A donor and its image at an impenetrable interface

Let r₁ and r₂ be the distances from z = −2 and z = 2 on the axis. An electron is kept to z > 0, with ψ = 0 on the boundary and H = −½∇² + 0.25/r₁ − 1/r₂ (its own image is neglected), in effective atomic units. Enclose E, the lowest level with L_z = 0, in the 3D continuum.

Bounds are rounded outwards (lower ones down, upper ones up), as are the least and greatest ratios before they are added. Gaps come from the printed numbers.

Removing the wall and the repulsion gives E ≥ −1/2.

With ξ, η = (r₁ ± r₂)/4 and ψ = f(ξ)g(η), 2r₁r₂(H − ε)ψ/ψ = α(ξ) + β(η), where
  αf = (1 − ξ²)f″ − 2ξf′ − (8εξ² + 3ξ)f,
  βg = (η² − 1)g″ + 2ηg′ + (8εη² − 5η)g.
For positive f and g that vanish at the wall, min α + min β ≥ 0 proves E ≥ ε, and max α + max β ≤ 0 proves E ≤ ε, since (H − ε)ψ/ψ then has one sign (Barta). Write ε = −p²/8. Put t = (ξ − 1)/(ξ + 1) in f and η = 1 − t in g, with derivatives in t from now on. The form f = e^(−pξ)(ξ + 1)^σ u(t), with σ = 1.5/p − 1, keeps α bounded. When a quotient's numerator and denominator are expanded in t^j(1 − t)^(n − j), it is a weighted mean of the ratios of their coefficients.

At p = 1.81:
  32761αu = −(32761t − 65522t² + 32761t³)u″ − (32761 − 313933.64t + 43983t²)u′ + (133251.1321 − 961t)u,
  u = 1,
  α = (133251.1321 − 961t)/32761,
  with ratios 133251.1321/32761 ≈ 4.0674, 132290.1321/32761 ≈ 4.0380.
  βg = −(2t − t²)g″ − (2 − 2t)g′ − (8.2761 − 11.5522t + 3.2761t²)g, and a finite β needs g″(1) = 0,
  g = (1 − t)(89 − 100t + 80t² − 38t³ + 19t⁴ − 8t⁵ + 3t⁶) = 89 − 189t + 180t² − 118t³ + 57t⁴ − 27t⁵ + 11t⁶ − 3t⁷,
  β = (−358.5729 + 415.7558t − 344.8809t² + 90.2778t³ + 155.6825t⁴ − 177.8076t⁵ − 11.4918t⁶ + 60.8654t⁷ − 9.8283t⁸)/(89 − 100t + 80t² − 38t³ + 19t⁴ − 8t⁵ + 3t⁶),
  with ratios −358.5729/89 ≈ −4.0289, −2452.8274/612 ≈ −4.0079, −7474.6315/1872 ≈ −3.9929, −13328.2182/3326 ≈ −4.0073, −15114.792/3759 ≈ −4.0210, −11078.547/2772 ≈ −3.9966, −5190.4245/1305 ≈ −3.9773, −1449/360 ≈ −4.0250, −180/45 ≈ −4.0000.
Since 4.038 − 4.029 > 0, E ≥ −0.4096.

At p = 1.78:
  7921αu = −(7921t − 15842t² + 7921t³)u″ − (7921 − 74731.52t + 10413t²)u′ + (30778.6564 − 196t)u,
  u = 1,
  α = (30778.6564 − 196t)/7921,
  with ratios 30778.6564/7921 ≈ 3.8857, 30582.6564/7921 ≈ 3.8610.
  βg = −(2t − t²)g″ − (2 − 2t)g′ − (8.1684 − 11.3368t + 3.1684t²)g,
  g = (1 − t)(8 − 9t + 7t² − 3t³ + t⁴) = 8 − 17t + 16t² − 10t³ + 4t⁴ − t⁵,
  β = (−31.3472 + 36.21t − 36.5572t² + 32.3784t³ − 34.3576t⁴ + 20.842t⁵ − 3.1684t⁶)/(8 − 9t + 7t² − 3t³ + t⁴),
  with ratios −31.3472/8 ≈ −3.9184, −151.8732/39 ≈ −3.8942, −325.7152/82 ≈ −3.9721, −378.6944/95 ≈ −3.9863, −264.6736/64 ≈ −4.1355, −104/24 ≈ −4.3333, −16/4 ≈ −4.0000.
Since 3.886 − 3.894 < 0, E ≤ −0.3960.

Polynomials fitted to flatten α and β do better, and are checked exactly. Numerical solutions guide the fits and each ε. The ranges are taken at ε ≈ E, and gaps are relative to the free level's binding 1/2 for charge 1. Degree 2 was dropped as too coarse.
degree | range of α | range of β | lower | upper | relative gap | seconds
3 | 7.1e-6 | 0.61 | −0.47 | −0.35 | 0.24 | 0.2
4 | 6.7e-7 | 0.61 | −0.453 | −0.367 | 0.17 | 0.2
6 | 1.0e-8 | 0.021 | −0.4045 | −0.4017 | 0.0056 | 0.2
8 | 2.2e-10 | 7.8e-4 | −0.40322 | −0.40311 | 2.2e-4 | 0.2
11 | 1.2e-12 | 5.6e-6 | −0.40316601 | −0.40316528 | 1.5e-6 | 0.2
15 | 2.3e-15 | 6.9e-9 | −0.40316564579 | −0.40316564489 | 1.8e-9 | 0.2
α and β approach the separation constants 3.979 and −3.979 (uncertified).

Varying the nucleus's z:
nucleus's z | lower | upper
1.4 | −0.32250 | −0.32249
1.8 | −0.38314 | −0.38313
2 | −0.40317 | −0.40316
2.8 | −0.44625 | −0.44624